An electron and a repulsive charge in a disc with a magnetic field: hypervirial bounds

In effective atomic units, H = ½(−i∇ + A)² + 1/r acts in the 2D continuum region r < 4, with ψ = 0 at r = 4. The vector potential A_φ = 0.125r describes a uniform field B = 0.25. States go as e^(imφ). Use moments of the density to locate E, the lowest level with m = −2, and its force on the wall at r = R = 4, meaning −∂E/∂R at fixed potential. Levels are counted within that sector.

Bounds, including intermediate ones, are rounded outwards (lower ones down, upper ones up), and the e at which the search starts is rounded down. Gaps come from the printed numbers.

Here ½(m/r + A_φ)² = 2/r² − 0.25 + 0.0078125r². With r = 4x and e = 32E, u = √r × (radial function) obeys −u″ + Qu = eu, where Q = (15/4)/x² + 8/x − 8 + 4x². Let ∫u² dx = 1 and w = u′(1)². For g(0) = 0, the commutator with g∂ + ∂g gives ⟨Dg⟩ = g(1)w, where Dg = ½g‴ + 2(e − Q)g′ − Q′g. So
  g = x: w = 2e − 8⟨1/x⟩ + 16 − 16⟨x²⟩
  g = x²: w = 4e⟨x⟩ − (15/2)⟨1/x⟩ − 24 + 32⟨x⟩ − 24⟨x³⟩
  g = x³: w = 6e⟨x²⟩ − 12 − 40⟨x⟩ + 48⟨x²⟩ − 32⟨x⁴⟩
  g = x⁴: w = 8e⟨x³⟩ − (21/2)⟨x⟩ − 56⟨x²⟩ + 64⟨x³⟩ − 40⟨x⁵⟩
  g = x⁵: w = 10e⟨x⁴⟩ − 72⟨x³⟩ + 80⟨x⁴⟩ − 48⟨x⁶⟩
  g = x⁶: w = 12e⟨x⁵⟩ + (45/2)⟨x³⟩ − 88⟨x⁴⟩ + 96⟨x⁵⟩ − 56⟨x⁷⟩
  g = x⁷: w = 14e⟨x⁶⟩ + 60⟨x⁴⟩ − 104⟨x⁵⟩ + 112⟨x⁶⟩ − 64⟨x⁸⟩
  g = x⁸: w = 16e⟨x⁷⟩ + (231/2)⟨x⁵⟩ − 120⟨x⁶⟩ + 128⟨x⁷⟩ − 72⟨x⁹⟩
If Dg > 0 inside and g(1) ≤ 0, the two sides have opposite signs, so no level has that e. Dg is linear in e, so checking two energies excludes all between. The windows below are placed knowing the levels, from local-energy bounds.

Since 1/r − 0.25 + 0.0078125r² ≥ 0.125, and the lowest level without it is at least 0.8242, E ≥ 0.9492. The search therefore starts at e = 30.

g = 5x − 6x² − 156x³ + 1005x⁴ − 2629x⁵ + 3354x⁶ − 2067x⁷ + 494x⁸ has g(1) = 0 and
  x·Dg = e(10x − 24x² − 936x³ + 8040x⁴ − 26290x⁵ + 40248x⁶ − 28938x⁷ + 7904x⁸) + 5 + 2096x − (9009/2)x² − 63848x³ + 329217x⁴ − 624500x⁵ + 553809x⁶ − 164592x⁷ − 124592x⁸ + 132288x⁹ − 35568x¹⁰.
At e = 30 that is 5 + 2396x − (10449/2)x² − 91928x³ + 570417x⁴ − 1413200x⁵ + 1761249x⁶ − 1032732x⁷ + 112528x⁸ + 132288x⁹ − 35568x¹⁰, which stays above 2.3 on 0 < x < 1, coming closest near x = 0.40.
At e = 31.5 that is 5 + 2411x − (10521/2)x² − 93332x³ + 582477x⁴ − 1452635x⁵ + 1821621x⁶ − 1076139x⁷ + 124384x⁸ + 132288x⁹ − 35568x¹⁰, which stays above 0.54 on 0 < x < 1, coming closest near x = 0.66.
This excludes 30 ≤ e ≤ 31.5.

g = 12x − 179x² + 1169x³ − 4155x⁴ + 8243x⁵ − 9021x⁶ + 5079x⁷ − 1148x⁸ has g(1) = 0 and
  x·Dg = e(24x − 716x² + 7014x³ − 33240x⁴ + 82430x⁵ − 108252x⁶ + 71106x⁷ − 18368x⁸) + 2493/2 − 9540x − (17721/2)x² + 288600x³ − (2116185/2)x⁴ + 1720620x⁵ − 1360626x⁶ + 310944x⁷ + 358232x⁸ − 325056x⁹ + 82656x¹⁰.
At e = 41 that is 2493/2 − 8556x − (76433/2)x² + 576174x³ − (4841865/2)x⁴ + 5100250x⁵ − 5798958x⁶ + 3226290x⁷ − 394856x⁸ − 325056x⁹ + 82656x¹⁰, which stays above 2.2 on 0 < x < 1, coming closest near x = 0.59.
At e = 57 that is 2493/2 − 8172x − (99345/2)x² + 688398x³ − (5905545/2)x⁴ + 6419130x⁵ − 7530990x⁶ + 4363986x⁷ − 688744x⁸ − 325056x⁹ + 82656x¹⁰, which stays above 3 on 0 < x < 1, coming closest near x = 0.42.
This excludes 41 ≤ e ≤ 57.

Local-energy bounds show that the lowest level is the only one between e = 31.5 and 41, with the next Δ ≈ 47.8 higher. For each degree of g, linear programs extend chains of excluded windows inwards from those two values until the steps become small, each aimed part of the way to the known level and checked exactly. On what is left, any g with g(1) = 1 puts w between the extremes of Dg.
degree | new windows | e ≥ | e ≤ | gap/Δ | w ≥ | w ≤ | seconds
4 | 0 | 31.5 | 41.0 | 0.20 | 57 | 78 | 0.06
6 | 0 | 31.5 | 41.0 | 0.20 | 58 | 78 | 0.08
8 | 8 | 32.3 | 34.8 | 0.052 | 60.5 | 65.2 | 0.2
10 | 11 | 33.44 | 33.74 | 0.0063 | 62.75 | 63.31 | 0.3
12 | 14 | 33.539 | 33.565 | 5.4e-4 | 62.931 | 62.981 | 0.6
14 | 16 | 33.5551 | 33.5569 | 3.8e-5 | 62.9619 | 62.9651 | 0.8
The best of these give 1.048596 ≤ E ≤ 1.048654, and the force w/(2R³) = w/128 lies between 0.491889 and 0.491915.

The eigenfunction has e ≈ 33.56, ⟨1/x⟩ ≈ 1.655, ⟨x⟩ ≈ 0.6414 and ⟨x²⟩ ≈ 0.4315 (uncertified), so the first relation reads w ≈ 67.12 − 13.24 + 16.00 − 6.90 ≈ 63.0.